Forces and potentials from energy bounds for ¹A₁, ³B₂ and ¹B₂ in Li₃⁷⁺ (isosceles triangle with apex angle 150°, R = 0.8 bohr)

Two electrons move in the continuum around fixed nuclei: Li(1) and Li(3) are each a distance R from Li(2), at an angle of 150°, where R = 0.8. In atomic units Ĥ = h₁ + h₂ + 1/r₁₂, with h = −∇²/2 − 3/r_Li(1) − 3/r_Li(2) − 3/r_Li(3). Energies omit the nuclear repulsion, 2·9/0.8 + 9/1.5455 ≈ 28.323. The point group is C2v, with Li(1) at (0, 0.77, −0.07), Li(2) at (0, 0, 0.14) and Li(3) at (0, −0.77, −0.07). In each of the sectors ¹A₁ (totally symmetric), ³B₂ (transforming like y) and ¹B₂, the levels are E₀ ≤ E₁ ≤ …, with each multiplet counted once. What does an enclosure of E₀ prove about the exact state?

Bounds are rounded outwards (lower ones and ρ down, upper ones up), and the factor 2λ + 2c − s is rounded up. Relative widths come from the printed numbers.

Certified lower bounds on the levels of h include −12.372 (1a₁), −9.904 (1b₂), −7.867 (2a₁) and −4.441 (2b₂). Their sums bound the levels of Ĥ, as the repulsion is positive. Bazley's projection, 1/r₁₂ ≥ (Q r₁₂ Q)⁻¹ with Q spanned by the pairs of 43 orbitals, restores part of it:

sector | some low configurations without repulsion | Bazley's E₀ ≥ | Bazley's E₁ ≥
¹A₁ | (1a₁)² −24.744, 1a₁ 2a₁ −20.239, (1b₂)² −19.808 | −23.151 | −19.007
³B₂ | 1a₁ 1b₂ −22.276, 1b₂ 2a₁ −17.771, 1a₁ 2b₂ −16.813 | −21.310 | −16.916
¹B₂ | 1a₁ 1b₂ −22.276, 1b₂ 2a₁ −17.771, 1a₁ 2b₂ −16.813 | −20.775 | −16.310

A normalized ψ of K correlated Gaussians has λ = ⟨Ĥ⟩ and r = (Ĥ − λ)ψ. Even with half its kinetic energy, h is certified to stay above −17.4. So with T the electrons' kinetic energy and any s > 0, Ĥ + c ≥ (T + s)/2 for c = 34.8 + s/2. Given ρ ≤ E₁ and μ ≥ ⟨r|(Ĥ + c)⁻¹|r⟩, the weighted Temple inequality bounds λ − E₀ by ε = μ(ρ + c)/(ρ − λ). Where Bazley's bound on E₀ is closer, ε is the distance to that. The part χ of ψ orthogonal to the exact state lies above ρ and has ⟨χ|Ĥ − E₀|χ⟩ ≤ ε, so ‖χ‖² ≤ b = ε/(ρ − λ) and ⟨χ|T|χ⟩ ≤ τ = 2ε + (2λ + 2c − s)b. By hydrogen's inequality ⟨χ|1/r|χ⟩ ≤ ‖χ‖‖∇χ‖, its 1/r₁₂ is at most √(bτ), and its Σ1/r over both electrons twice that. For an operator A ≥ 0, √⟨A⟩ obeys the triangle inequality, so the exact mean lies between the two values (√⟨ψ|A|ψ⟩ ± √⟨χ|A|χ⟩)², once the larger is divided by 1 − b. Each step is rounded outwards, with μ covering the rounding of λ, and each ± has one more unit in its last digit for the rounding of the root before it.

¹A₁ has ρ = −19.007, s = 5 and c = 37.3. Some smaller bases give:

K | λ | μ | ε | b | τ | √(T in ψ) ± √τ | exact T
32 | −23.0404 | 0.00503 | 0.0229 | 0.00568 | 0.180 | 3.010 ± 0.426 | [6.6, 11.9]
64 | −23.04213 | 0.000458 | 0.00208 | 0.000516 | 0.0163 | 3.011 ± 0.129 | [8.3, 9.9]
128 | −23.042277 | 4.20×10⁻⁵ | 0.000191 | 4.74×10⁻⁵ | 0.00150 | 3.0108 ± 0.0389 | [8.83, 9.31]

At K = 256 (47 s), λ = −23.0422897 and μ = 4.80×10⁻⁶. Rounding up, ε = 0.0000218, b = 0.0000218/4.0352897 = 5.41×10⁻⁶, τ = 2·0.0000218 + 23.52·5.41×10⁻⁶ = 0.000171 and √(bτ) = 3.05×10⁻⁵.

A | mean in ψ | its root ± √(bound in χ) | exact mean | relative width
T | 9.06472 | 3.0108 ± 0.0132 | [8.98, 9.15] | 1.9%
1/r₁₂ | 1.548963 | 1.24457 ± 0.00554 | [1.535, 1.563] | 1.8%
Σ1/r_Li(1) | 3.039499 | 1.74342 ± 0.00783 | [3.012, 3.067] | 1.8%
Σ1/r_Li(2) | 5.139659 | 2.26708 ± 0.00783 | [5.104, 5.176] | 1.4%

³B₂ has ρ = −16.916, s = 10 and c = 39.8. Some smaller bases give:

K | λ | μ | ε | b | τ | √(T in ψ) ± √τ | exact T
32 | −21.2735 | 0.00278 | 0.0146 | 0.00336 | 0.121 | 3.272 ± 0.349 | [8.5, 13.2]
64 | −21.27463 | 0.000250 | 0.00132 | 0.000303 | 0.0109 | 3.272 ± 0.106 | [10.0, 11.5]
128 | −21.274720 | 2.68×10⁻⁵ | 0.000141 | 3.24×10⁻⁵ | 0.00116 | 3.2719 ± 0.0342 | [10.48, 10.94]

At K = 256 (48 s), λ = −21.2747292 and μ = 4.28×10⁻⁶. Rounding up, ε = 0.0000225, b = 0.0000225/4.3587292 = 5.17×10⁻⁶, τ = 2·0.0000225 + 27.06·5.17×10⁻⁶ = 0.000185 and √(bτ) = 3.10×10⁻⁵.

A | mean in ψ | its root ± √(bound in χ) | exact mean | relative width
T | 10.70519 | 3.2719 ± 0.0138 | [10.61, 10.80] | 1.8%
1/r₁₂ | 0.951566 | 0.97548 ± 0.00558 | [0.940, 0.963] | 2.4%
Σ1/r_Li(1) | 3.511470 | 1.87389 ± 0.00789 | [3.481, 3.542] | 1.7%
Σ1/r_Li(2) | 3.954223 | 1.98852 ± 0.00789 | [3.922, 3.986] | 1.6%

¹B₂ has ρ = −16.31, s = 10 and c = 39.8. Some smaller bases give:

K | λ | μ | ε | b | τ | √(T in ψ) ± √τ | exact T
32 | −20.6708 | 0.00402 | 0.0217 | 0.00498 | 0.185 | 3.268 ± 0.432 | [8.0, 13.8]
64 | −20.67241 | 0.000448 | 0.00242 | 0.000555 | 0.0206 | 3.268 ± 0.145 | [9.7, 11.7]
128 | −20.672565 | 4.00×10⁻⁵ | 0.000216 | 4.96×10⁻⁵ | 0.00184 | 3.2681 ± 0.0430 | [10.40, 10.97]

At K = 256 (51 s), λ = −20.6725785 and μ = 6.68×10⁻⁶. Rounding up, ε = 0.0000360, b = 0.0000360/4.3625785 = 8.26×10⁻⁶, τ = 2·0.0000360 + 28.26·8.26×10⁻⁶ = 0.000306 and √(bτ) = 5.03×10⁻⁵.

A | mean in ψ | its root ± √(bound in χ) | exact mean | relative width
T | 10.68061 | 3.2681 ± 0.0176 | [10.56, 10.80] | 2.2%
1/r₁₂ | 1.483898 | 1.21815 ± 0.00711 | [1.466, 1.502] | 2.4%
Σ1/r_Li(1) | 3.36006 | 1.8330 ± 0.0102 | [3.322, 3.398] | 2.3%
Σ1/r_Li(2) | 4.22557 | 2.0556 ± 0.0102 | [4.183, 4.268] | 2.0%

The total energy E is E₀ ∈ [λ − ε, λ] plus the centres' own [28.3234, 28.3235]. The virial theorem gives the force on a uniform stretch, −R dE/dR = E + ⟨T⟩:

state | E | E + ⟨T⟩ | dE/dR | the frame tends to
¹A₁ | [5.2810, 5.2813] | [14.2610, 14.4313] | [−18.04, −17.82] | expand
³B₂ | [7.0486, 7.0488] | [17.6586, 17.8488] | [−22.32, −22.07] | expand
¹B₂ | [7.6507, 7.6510] | [18.2107, 18.4510] | [−23.07, −22.76] | expand

The exact means are ordered (with overlapping ones in braces) as follows.
T: ¹A₁ < {¹B₂, ³B₂}
1/r₁₂: ³B₂ < ¹B₂ < ¹A₁
Σ1/r_Li(1): ¹A₁ < ¹B₂ < ³B₂
Σ1/r_Li(2): ³B₂ < ¹B₂ < ¹A₁